24 + 8 unequal charges on the sphere S³ with the Coulomb repulsion 1/r

32 classical particles lie on the unit sphere in ℝ⁴: 24 of kind A with charge q = 1 and 8 of kind B with charge q = 2. A pair at chord distance r has the energy qq′ times 1/r. Enclose the lowest total energy E₀.

Bounds are rounded outwards (lower ones down, upper ones up). Unless stated otherwise, gaps come from the printed bounds.

With t = x·y = 1 − r²/2, two unit charges have f(t) = 1/(2 − 2t)^(1/2). The zonal polynomials of S³ are P₁ = t, P₂ = (4t² − 1)/3, P₃ = 2t³ − t, P₄ = (16t⁴ − 12t² + 1)/5, … By the addition theorem, Σ_ij z_i z_j P_k(t_ij) ≥ 0 for any weights z.

First take z = q. Then any h = Σ c_k P_k ≤ f with c₁, c₂, … ≥ 0 gives E₀ ≥ [1600c₀ − 56h(1)]/2, as Σq = 40 and Σq² = 56. That is the Delsarte–Yudin problem for M = 200/7 ≈ 28.571 equal particles. If their low multipoles vanished, a particle's partners would have Σ t^j = M⟨t^j⟩ − 1, with the uniform average ⟨t^j⟩, that is −1, 6.1429, −1, 2.5714, −1, 1.2321, … The best h of degree m touches f at the nodes t of their Gauss or Radau rule, with weights w, and proves 28 Σ w f. The table uses the unrounded t and w.
m | t (w) | f(t) | lower bound
1 | −0.036 (27.57) | 0.6946 | 536.2
2 | −1 (5.31), 6/31 (22.26) | 0.5000, 0.7874 | 565.1
3 | −0.535 (12.99), 0.408 (14.59) | 0.5707, 0.9188 | 582.77
4 | −1 (1.73), −0.345 (14.2), 0.484 (11.64) | 0.5000, 0.6098, 0.9840 | 587.36
5 | −0.768 (5.22), −0.170 (12.58), 0.526 (9.78) | 0.5318, 0.6537, 1.027 | 589.07

A single h touches f at the same t for all pairs, whatever their charges. Instead give pairs of the kinds a and b their own h_ab = c_ab + Σ G_k[a, b] P_k ≤ f. If the matrices G_k are positive semidefinite, each multipole term T_k = ½ Σ_ij q_i q_j G_k[a_i, a_j] P_k(t_ij) is nonnegative, and E is a constant plus Σ_pairs qq′(f − h_ab) + Σ T_k. A certificate of degree 4, checked in interval arithmetic, is
h_AA = 0.80209 + 0.5267 P₁ + 0.3512 P₂ + 0.2039 P₃ + 0.0773 P₄
h_AB = 0.79869 + 0.5063 P₁ + 0.32 P₂ + 0.1663 P₃ + 0.0539 P₄
h_BB = 0.79398 + 0.4868 P₁ + 0.2916 P₂ + 0.1365 P₃ + 0.0376 P₄
The G_k pass an exact positivity test, with determinants 5.8×10⁻⁵, 9.9×10⁻⁶, 0.00018, 1.3×10⁻⁶. The constant is qq′c_ab for each pair, less ½q² Σ_k G_k[a, a] for each particle:
E₀ ≥ 276 × 0.80209 + 384 × 0.79869 + 112 × 0.79398 − 12 × 1.1591 − 16 × 0.9525 = 587.85036.

Semidefinite programs give the best certificates. The middle columns are the dual optimum's nearest shell with at least 0.05 partners, as t (partners), and are uncertified.
degree | A around A | A around B | B around B | lower bound | seconds
1 | −0.016 (23) | −0.042 (24) | −0.069 (7) | 536.3 | 0.08
2 | 0.225 (18.96) | 0.185 (18.64) | 0.142 (6.12) | 565.2 | 0.1
4 | 0.547 (9.29) | 0.462 (10.14) | 0.372 (3.56) | 587.88 | 0.2
5 | 0.612 (7.08) | 0.496 (8.93) | 0.381 (3.39) | 589.927 | 0.3
7 | 0.612 (6.69) | 0.512 (8.83) | 0.399 (2.88) | 590.192 | 0.4
12 | 0.617 (6.58) | 0.511 (8.71) | 0.396 (3.01) | 590.222 | 0.7
20 | 0.617 (6.59) | 0.511 (8.7) | 0.396 (3.01) | 590.222 | 1.1

The best of 800 numerical descents has its nearest pairs in these ranges (up to four in a row).
pairs | t (partners) | energy of all such pairs
A around A | 0.66 to 0.56 (5.92), 0.45 (0.17), 0.38 to 0.36 (0.5), 0.25 to 0.18 (1) | 216.1810
A around B | 0.55 to 0.44 (8.5), 0.33 (0.25), 0.16 to 0.15 (0.5), 0.05 to −0.33 (9) | 292.6839
B around B | 0.44 to 0.34 (2.75), −0.2 to −0.31 (2.75), −0.43 (1), −0.79 (0.5) | 81.5874
So 590.222 ≤ E₀ ≤ 590.453. Relative to the correlation energy (the 64.84 saved over random positions), the gap is 2.1% with a single h of degree 5, and with matrices 84% at degree 1, 39% at 2, 4.0% at 4, 0.81% at 5, 0.40% at 7, 0.36% at 12 and 0.36% at 20.

From unrounded values, the last gap comes from f − h on AA pairs (21%), f − h on AB pairs (19%), T₆ (19%), T₇ (11%) and other terms, each no larger (30% in all). In the degree-20 certificate, the top eigenvectors of G₁, G₂, …, times the charges, weight a B 1.89, 1.74, 1.52, 1.21, 0.78, 0.04 times as much as an A, against the charge ratio 2.